Lehmann's bounds on two ³B₂u levels of Li₂⁴⁺ beside two charges −1/2 (60° rhombus, R = 0.8 bohr)

Two electrons move in the continuum around fixed point charges: X(1), Li(1), X(2) and Li(2) go round a rhombus of side R, whose angle at X(1) is 60°, where R = 0.8. In atomic units Ĥ = h₁ + h₂ + 1/r₁₂, with h = −∇²/2 + (1/2)/r_X(1) − 3/r_Li(1) + (1/2)/r_X(2) − 3/r_Li(2). Energies omit the Coulomb energy among the centres, −4·(3/2)/0.8 + 9/0.8 + (1/4)/1.386 ≈ 3.930. The point group is D2h, with X(1) at (0.69, 0, 0), Li(1) at (0, 0.40, 0), X(2) at (−0.69, 0, 0) and Li(2) at (0, −0.40, 0). In the sector ³B₂u (transforming like y), the levels are E₀ ≤ E₁ ≤ …, with each multiplet counted once. Enclose the lowest few together.

Energy bounds are rounded outwards (lower ones and ρ down, upper ones up), and certified gaps are rounded up. The height above E₀ and its percentage come from the printed bounds.

The states of h below −0.63 are counted by the eigenvalues above 1 of its Birman–Schwinger kernel. Expanding that in 2024 Sturmians, with a bound on the rest, shows that eigenvalue number 31 is at most 0.959, so there are only 30: 8×ag + 5×b₂u + 5×b₁u + 5×b₃u + 2×b₃g + 2×b₁g + 2×b₂g + au. Gaussian orbitals |i⟩ approximate those, and b₂u + b₃g + 2×ag + b₁g + b₁u + b₃u more, marked °, allow for correlation. Bounds on their residuals prove h ≥ Σ eᵢ|i⟩⟨i| − 0.63(1 − P), where P projects on all 37. These are the main ones used below, with their radius about the centre of |charge|, their mean inverse distance from each kind of centre (which shows where they sit) and their e:

orbital | √⟨r²⟩ | ⟨1/r_X(1)⟩ | ⟨1/r_Li(1)⟩ | e
1ag | 0.579 | 1.29 | 2.31 | −7.816
1b₂u | 0.770 | 1.10 | 2.14 | −5.087
2ag | 1.7 | 0.69 | 0.80 | −2.365
2b₂u | 2.2 | 0.54 | 0.69 | −1.741
3b₂u | 4.2 | 0.31 | 0.36 | −0.910
4b₂u | 3.7 | 0.32 | 0.33 | −0.799
5b₂u | 3.8 | 0.31 | 0.31 | −0.780
6b₂u° | 1.7 | 0.94 | 2.25 | −0.033

Without repulsion a configuration has its bare energy, the sum of its e. A state with an electron outside P is only known to lie above −7.816 − 0.63 = −8.446, a ceiling on every bound from these orbitals. Bazley's projection restores part of the repulsion: by Cauchy–Schwarz, 1/r₁₂ is at least the operator that is (Q r₁₂ Q)⁻¹ on a set Q of configurations and 0 elsewhere, so that replacement lowers every level.

Alone in Q, a configuration is lifted by 1/⟨r₁₂⟩, which is less than its true ⟨1/r₁₂⟩, while the others stay at their bare energies. The lowest few are:

sector | configuration | bare | ⟨r₁₂⟩ | bare + 1/⟨r₁₂⟩ | ⟨1/r₁₂⟩
³B₂u | 1ag 1b₂u | −7.816 − 5.087 = −12.903 | 1.063 | −11.96 | 1.08
³B₂u | 1ag 2b₂u | −7.816 − 1.741 = −9.557 | 2.111 | −9.08 | 0.569
³B₂u | 1ag 3b₂u | −7.816 − 0.910 = −8.726 | 4.023 | −8.48 | 0.317
³B₂u | 1ag 4b₂u | −7.816 − 0.799 = −8.615 | 3.528 | −8.33 | 0.324
³B₂u | 1ag 5b₂u | −7.816 − 0.780 = −8.596 | 3.646 | −8.32 | 0.311
³B₂u | 1ag 6b₂u° | −7.816 − 0.033 = −7.849 | 1.337 | −7.10 | 1.17
³B₂u | 1b₂u 2ag | −5.087 − 2.365 = −7.452 | 1.783 | −6.89 | 0.684

That projection supplies a ρ ≤ Eₙ. Take the lowest n Ritz functions ψ of K correlated Gaussians, with upper bounds λ and residuals r = (Ĥ − λ)ψ. If their matrix of (Ĥ − x)(Ĥ − ρ) has k negative eigenvalues, then at least k levels lie between x and ρ, so Eₙ₋ₖ > x. That is Lehmann's bound. Even with half its kinetic energy, h is certified to stay above −12.6. So with T the electrons' kinetic energy and any s > 0, Ĥ + c ≥ (T + s)/2 for c = 25.2 + s/2. Dividing the product by Ĥ + c gives a weighted bound, in which (ρ + c)μ takes the place of ‖r‖² when x is near λ, for a certified μ ≥ 2⟨r|(T + s)⁻¹|r⟩. For comparison, "one by one" estimates the gap from applying that to single functions from the top down, each taking as its ρ the better of the result for the level above and Bazley's bound on it.

³B₂u has 10·6 (ag⊗b₂u) + 6·3 (b₁u⊗b₃g) + 6·3 (b₃u⊗b₁g) + 2·1 (b₂g⊗au) = 98 configurations. With Q made from the lowest orbitals:

orbitals | size of Q | E₀ ≥ | E₁ ≥ | E₂ ≥
2 | 1 | −11.963 | −9.557 | −8.726
6 | 4 | −11.941 | −9.074 | −8.726
9 | 8 | −11.937 | −9.071 | −8.726
13 | 12 | −11.937 | −9.070 | −8.726
30 | 62 | −11.928 | −9.058 | −8.456
33 | 81 | −11.875 | −9.036 | ceiling
37 | 98 | −11.867 | −9.035 | ceiling

Take n = 2, ρ = −8.446, s = 5 and c = 27.7. In brackets is each Ritz value's gap to its weighted lower bound, with both rounded outwards:

K | λ₀ | λ₁ | seconds
8 | −11.759 (5.114) | −8.866 (3.824) | 0.3
16 | −11.831 (0.167) | −8.984 (2.469) | 0.6
32 | −11.842 (0.044) | −9.019 (0.261) | 1.5
64 | −11.8449 (0.0059) | −9.022 (0.043) | 5.5
128 | −11.84526 (0.00070) | −9.0232 (0.0076) | 21
256 | −11.84530 (0.00012) | −9.0233 (0.0011) | 92

At K = 256, the certified gaps compare with the estimates from the matrix's diagonal alone:

level | ‖r‖²/(ρ − λ) | unweighted gap | μ(ρ + c)/(ρ − λ) | weighted gap | one by one
E₀ | 0.787/3.39930 ≈ 0.23 | 0.24 | 2.02×10⁻⁵·19.254/3.39930 ≈ 0.00011 | 0.00012 | 0.00013
E₁ | 0.804/0.5773 ≈ 1.4 | 1.4 | 3.04×10⁻⁵·19.254/0.5773 ≈ 0.0010 | 0.0011 | 0.0010

level | leading configurations (uncertified) | best enclosure | height above E₀
E₀ | 1ag 1b₂u over 99% | [−11.84542, −11.84530] | —
E₁ | 1ag 2b₂u 95% | [−9.0244, −9.0233] | [2.82090, 2.82212] (±0.022%)